Free energy of the three-state Potts ferromagnet on the bow-tie lattice

The infinite bow-tie lattice has sites A and B in each cell (x,y). The bonds are A–A(1,0), A–B, A–B(−1,0), A–B(0,−1), A–B(−1,−1) and their translates, where a bare letter means cell 0. Each site has one of the colours a, b, c, and δᵢⱼ is 1 for equal colours and 0 otherwise. The Boltzmann weight has a factor 2^δᵢⱼ for each bond. Z sums these weights on a box of N sites with free boundaries. Bound p = lim (ln Z)/N, which is −βf per site.

Bounds are rounded outwards (lower ones down, upper ones up). Gaps and percentages come from the printed numbers.

Give the states a, b, c independent probabilities (1/31, 29/31, 1/31) on A; (1/14, 6/7, 1/14) on B. By Gibbs–Bogoliubov, p is at least any state's entropy plus its mean log weight, here 0.39654 + 2.05151 ln 2, so p ≥ 1.8185.

Order the sites by y, then x, then letter, and write the weight as a product of one factor W per site, which depends on that site and on a few earlier ones, its shield. Summing over the last site turns its W into a number R(shield), and so on backwards, so each site multiplies Z by between min R and max R. Moving a positive factor from some sites in one W to their translates in another leaves p unchanged, and can make R more even. Each site is numbered 0, and its shield 1, 2, … is the first k of its list, but always includes those before the semicolon, with which it interacts.
A: B(−1,0), A(−1,0), B(0,−1), B(−1,−1); B(1,−1), B(2,−1), B(3,−1), B(−2,0), B(4,−1)
B: A; B(−1,0), B(1,−1), B(0,−1), B(2,−1), B(−2,0), B(3,−1), B(−3,0), B(4,−1)
Shield states are listed up to permuting the colours.

With nothing moved, only the sites that interact with site 0 matter.
A: W = 2^(δ₀₁ + δ₀₂ + δ₀₃ + δ₀₄), so R(aaaa) = 16 + 2 = 18, R(aaab) = R(aaba) = R(abaa) = R(abbb) = 8 + 2 + 1 = 11, R(aabb) = R(abab) = R(abba) = 2×4 + 1 = 9, and otherwise R = 8.
B: W = 2^δ₀₁, and R = 2 + 2 = 4 always.
Hence 8 × 4 ≤ e^(2p) ≤ 18 × 4, and 1.732 ≤ p ≤ 2.139.

At k = 1, move factors from 2,4 of A to 0,3 of A and 1,2 of A to 0,1 of B.
A: W = 2^(δ₀₁ + δ₀₂ + δ₀₃ + δ₀₄) · (4/3)^(δ₀₃ − δ₁₂ − δ₂₄), so R(aaaa) = 105/8, R(aaab) = R(abbb) = 41/4, R(aaba) = 105/16, R(aabb) = R(abab) = 31/4, R(aabc) = R(abcb) = 3 + 2 + 3/2 = 13/2, R(abaa) = 32/3 + 2 + 1 = 41/3, R(abac) = R(abbc) = R(abcc) = 28/3, R(abba) = 31/3, R(abca) = 26/3.
B: W = 2^δ₀₁ · (4/3)^δ₀₁, and R = 8/3 + 2 = 14/3 always.
Hence 13/2 × 14/3 ≤ e^(2p) ≤ 41/3 × 14/3, and 1.706 ≤ p ≤ 2.078.

At k = 3, move factors from 2,4 of A to 0,3 of A; 1,2 of A to 0,1 of B; 1,3 of A to 0,3 of B and 3,4 of A to 0,2 of B.
A: W = 2^(δ₀₁ + δ₀₂ + δ₀₃ + δ₀₄) · (5/4)^(δ₀₃ − δ₁₂ − δ₂₄) · (5/6)^(δ₁₃ + δ₃₄), so R(aaaa) = 88/9, R(aaab) = R(abbb) = 26/3, R(aaba) = 184/25, R(aabb) = R(abab) = 8/3 + 10/3 + 2/3 = 20/3, R(aabc) = R(abcb) = 34/5, R(abaa) = 325/36, R(abac) = R(abcc) = 15/2, R(abba) = 4 + 5 + 1 = 10, R(abbc) = 9, R(abca) = 17/2.
B: W = 2^δ₀₁ · (5/4)^δ₀₁ · (6/5)^(δ₀₂ + δ₀₃), so R(aaa) = 18/5 + 2 = 28/5, R(aab) = R(aba) = 3 + 6/5 + 1 = 26/5, R(abb) = 5/2 + 36/25 + 1 = 247/50, R(abc) = 5/2 + 2×6/5 = 49/10.
Hence 20/3 × 49/10 ≤ e^(2p) ≤ 10 × 28/5, and 1.743 ≤ p ≤ 2.013.

Next, arbitrary moved factors are optimized for each side separately, the lower one by a local search. The upper bound is then the Markov entropy decomposition, which replaces the entropy per site by that of a site given its shield. Gaps are relative to Δ = p − 1.6762, the gain over uniformly random states, which is 0.194 at the midpoint of the best bounds.
k | shield states | p ≥ | p ≤ | gap/Δ | time
1 | 15 | 1.831 | 2.031 | 103% | 0.1 s
2 | 16 | 1.833 | 1.972 | 72% | 0.1 s
3 | 19 | 1.835 | 1.971 | 70% | 0.2 s
4 | 28 | 1.841 | 1.934 | 48% | 0.2 s
5 | 82 | 1.847 | 1.906 | 30% | 0.2 s
6 | 244 | 1.851 | 1.892 | 21% | 0.4 s
7 | 730 | 1.853 | 1.888 | 18% | 2 s
8 | 2,188 | 1.860 | 1.881 | 11% | 28 s
9 | 6,562 | 1.862 | 1.878 | 8.2% | 30 s

Adding B(−2,0) for A and B(−3,0) for B at k = 8 divides the gap by 1.7, while adding B(1,−1) for B at k = 3 removes 2.2% of it. The Bethe approximation, 1.8393, lies 12% of Δ below the best lower bound. At k = 6, the upper bound is 2.139 with nothing moved, no better with one-site factors, 1.902 with pairs, 1.900 with triples, 1.893 with four-site factors and 1.892 with all.

The local distribution that attains the k = 9 upper bound has, uncertified, ⟨δᵢⱼ⟩ = 0.660, against 0.821 in the product state. With the weight 2^(δᵢⱼ) changed to w^(δᵢⱼ), w = 8/5 gives p ≤ 1.567 and w = 5/2 gives p ≤ 2.328. As p is convex in ln w, with slope (5/2)⟨δᵢⱼ⟩, chords to p ≥ 1.862 prove 0.52 ≤ ⟨δᵢⱼ⟩ ≤ 0.84, averaged over bonds. For the entropy s = p − (5/2)⟨δᵢⱼ⟩ ln(2) that means 0.40 ≤ s ≤ 0.98, out of ln 3 = 1.099.